How much charge puts NaH¹¹⁺'s 1sσ level at −800/9?

An electron in ℝ³ has H = −½Δ − λ(11/r_A + 1/r_B) in atomic units, with A and B fixed 0.15 apart. 1sσ is the lowest level with axial angular momentum 0. We enclose the coupling λ at which its energy is −800/9.

Bounds are rounded outwards (lower ones down, upper ones up), and the denominator ⟨P·WP⟩ is rounded down. Gaps come from the printed bounds.

Put ξ = (r_A+r_B)/0.15, η = (r_B−r_A)/0.15 and ψ = e^(−ξ)P(ξ,η). Times 2r_Ar_B, the equation becomes LP = λWP, with W = 1.8ξ + 1.5η ≥ 0.3 and
LP = −(ξ²−1)(P_ξξ − 2P_ξ) − 2ξ(P_ξ − P) − (1−η²)(P_ηη − P) + 2ηP_η.
L is symmetric for the weight e^(−2ξ), under which ξ and η are independent, with ⟨ξ⟩ = 3/2, ⟨ξ²⟩ = 5/2, ⟨η²⟩ = 1/3, ⟨η⁴⟩ = 1/5, ⟨η⁶⟩ = 1/7, ⟨η⁸⟩ = 1/9 and ⟨η¹⁰⟩ = 1/11.

λ is the lowest eigenvalue of this problem, and Temple's bound needs a floor ρ under the second. The values of 1/λ are the eigenvalues of the attraction relative to −½Δ + 800/9. For one charge Z they are (3/40)Z times 1 (once), 1/2, 1/3, …, from hydrogen's levels at m = 0. By Weyl's inequality, the sum's second is at most A's second plus B's first. So 1/λ₂ ≤ (33/40)(1/2) + (3/40)(1), and ρ = 80/39 will do. Adding the two top ones already gives λ ≥ 10/9.

L acts as
L(1) = 1 + 2ξ − η²,
L(η) = 3η + 2ξη − η³,
L(η²) = −2 + 7η² + 2ξη² − η⁴,
L(η³) = −6η + 13η³ + 2ξη³ − η⁵,
so P = 15 + 14η + 7η² + 2η³ has LP = 1 + 30ξ + 30η + 28ξη + 34η² + 14ξη² + 12η³ + 4ξη³ − 7η⁴ − 2η⁵ and WP = 27ξ + 22.5η + 25.2ξη + 21η² + 12.6ξη² + 10.5η³ + 3.6ξη³ + 3η⁴.
Then ⟨P·LP⟩/⟨P·WP⟩ ≈ 1537.232/1323.942, the mean, is between 1.1611 and 1.16111, so λ ≤ 1.16111. The residual f = LP − 1.16WP is
1 − 1.32ξ + 3.9η − 1.232ξη + 9.64η² − 0.616ξη² − 0.18η³ − 0.176ξη³ − 10.48η⁴ − 2η⁵.
Averaged over η, f² is about 8.168 − 9.129ξ + 2.957ξ², and its exact coefficients give ⟨f²⟩ ≤ 1.87. The variance is at most ⟨f²/W⟩/⟨P·WP⟩, and W ≥ 0.3 puts that under 1.87/(0.3×1323.942) ≤ 0.00471. Temple's bound, mean − variance/(ρ − mean), is λ ≥ 1.1611 − 0.00471/(80/39 − 1.16111) ≥ 1.1558.

Goerisch's device recovers what W ≥ 0.3 wastes: for any polynomial w, ⟨f²/W⟩ ≤ 2⟨fw⟩ − ⟨Ww²⟩ + ⟨(f−Ww)²⟩/0.3. From 6.24 at w = 0, the best w of degrees (0,1) in ξ and η gives 5.44 (λ ≥ 1.15648), (1,2) gives 3.09 (λ ≥ 1.15847), (1,4) gives 0.984 (λ ≥ 1.16026), (2,6) gives 0.709 (λ ≥ 1.16049) and (4,8) gives 0.656 (λ ≥ 1.16054).

At w = 0, dropping any term but the 15 from 15 + 14η + 7η² + 2η³ leaves only λ ≤ 1.33 without 14η, [0.49, 1.19] without 7η² and [1.107, 1.163] without 2η³.

Lehmann's method maximizes Temple's bound over all P of given degrees in ξ and η, still with ρ = 80/39. The small w has the same degrees as P, and the large w, which the gap refers to, one more in ξ and two more in η. Each row raises whichever degree turns out to help more.
degrees | λ ≥ (small w) | λ ≥ (large w) | λ ≤ | gap/λ | time
(0,0) | none | 0.859 | 1.359 | 43% | 2 ms
(0,1) | 0.926 | 1.128 | 1.183 | 4.7% | 3 ms
(0,2) | 1.1379 | 1.1564 | 1.1621 | 0.49% | 4 ms
(0,3) | 1.15783 | 1.16037 | 1.16102 | 0.056% | 6 ms
(1,3) | 1.16009 | 1.16064 | 1.16092 | 0.024% | 20 ms
(1,4) | 1.160689 | 1.160840 | 1.160888 | 0.0041% | 50 ms
(2,4) | 1.160840 | 1.160871 | 1.160884 | 0.0011% | 50 ms
(3,4) | 1.1608617 | 1.1608768 | 1.1608834 | 0.00057% | 90 ms
(3,5) | 1.1608782 | 1.1608816 | 1.1608831 | 0.00013% | 0.2 s

By scaling, charges 11 and 1 at the distance 0.15λ have the energy (−800/9)/λ². By the virial theorem, distance times energy falls as they part, so NaH¹¹⁺ at 0.15 has 1sσ above (−800/9)/1.160881 ≥ −76.58.